Three spinless fermions on a ring with a lattice of four wells

Three spinless fermions (ħ = m = 1) move in the continuum on a ring of circumference 8, with −4 ≤ x ≤ 4, in the potential v(x) = −0.2 cos(πx). They have the Gaussian repulsion w(r) = exp(−4r²) along the chord r = (8/π)|sin(πΔx/8)|. E is the lowest level without flux. What does a flux Φ of half a quantum do?

Bounds, including those on one-particle levels, are rounded outwards (lower ones down, upper ones up). Gaps come from the printed numbers.

The lowest one-particle levels are:
Φ | orbital | free wavenumber | energy to first order in v | certified at least
0 | 1 | 0 | 0 + 0 | −0.0041
0 | 2, 3 | ±(1/4)π | 0.3084 + 0 ± 0 | 0.3030, 0.3030
0 | 4, 5 | ±(1/2)π | 1.2337 + 0 ± 0.1000 | 1.1326, 1.3326
½ | 1, 2 | ±(1/8)π | 0.0771 + 0 ± 0 | 0.0727, 0.0727
½ | 3, 4 | ±(3/8)π | 0.6940 + 0 ± 0 | 0.6847, 0.6847
Dropping w gives E ≥ −0.0041 + 0.3030 + 0.3030 = 0.6019.

A preliminary trial state gives E ≤ 0.63. Bazley's inequality w ≥ P[P(w + c)⁻¹P]⁻¹P − c holds for any projection P and shift c > 0. If P keeps the orbital products with energy under the cutoff 0.63 + 3c, all others stay at or above 0.63, and a finite matrix gives the bound. Projected singly, the pairs in the orbitals (1,2,3), even or odd under exchange, would trade means for harmonic means:
pair | number | ⟨w⟩ | 1/⟨1/(w + 0.2)⟩ − 0.2
(1,2) odd | 1 | 0.1122 − 0.1078 ≈ 0.0044 | 0.0020
(1,3) odd | 1 | 0.1122 − 0.1078 ≈ 0.0044 | 0.0020
(2,3) odd | 1 | 0.058 − 0.042 ≈ 0.016 | 0.008
First order is about 0.6019 + 0.0044 + 0.0044 + 0.016 ≈ 0.627. The cutoff 1.23 keeps one state and gives 0.613.

Rayleigh–Ritz gives upper bounds, and gaps are relative to w's effect, 0.0240.
c | cutoff | states | lower | upper | gap | time
0.2 | 1.23 | 1 | 0.613 | 0.628 | 63% | 30 ms
0.3 | 1.53 | 3 | 0.615 | 0.628 | 54% | 30 ms
0.7 | 2.73 | 8 | 0.6205 | 0.6268 | 26% | 40 ms
1.5 | 5.13 | 28 | 0.6232 | 0.6266 | 14% | 40 ms
3 | 9.63 | 93 | 0.6249 | 0.6263 | 5.8% | 50 ms
7 | 21.63 | 345 | 0.62580 | 0.62599 | 0.79% | 0.12 s
15 | 45.63 | 1092 | 0.6259286 | 0.6259333 | 0.020% | 0.67 s
At the fixed cutoff 21.63, c = 0.35 gives 0.62394, c = 3.5 gives 0.62564, c = 7 gives 0.62580 and c = 7.7 gives only the omitted states' 21.63 − 3 × 7.7 = −1.47. Altogether 0.6259286 ≤ E ≤ 0.6259333.

The same method encloses the other state.
state | bound without w | main orbitals and weight | lower | upper | minus E
lowest level at Φ = ½ | 0.8301 | degenerate | 0.8541933 | 0.8541980 | [0.2282600, 0.2282694]
The flux raises the ground state by between 0.2282600 and 0.2282694.

Other repulsions give:
w | ground state at Φ = 0 | at Φ = ½ | shift
0.1 exp(−4r²) | [0.60451, 0.60452] | [0.83282, 0.83283] | [0.22830, 0.22832]
0.25 exp(−4r²) | [0.60821, 0.60823] | [0.83651, 0.83653] | [0.22828, 0.22832]
0.5 exp(−4r²) | [0.61426, 0.61428] | [0.84255, 0.84257] | [0.22827, 0.22831]
1.5 exp(−4r²) | [0.63698, 0.63705] | [0.86523, 0.86529] | [0.22818, 0.22831]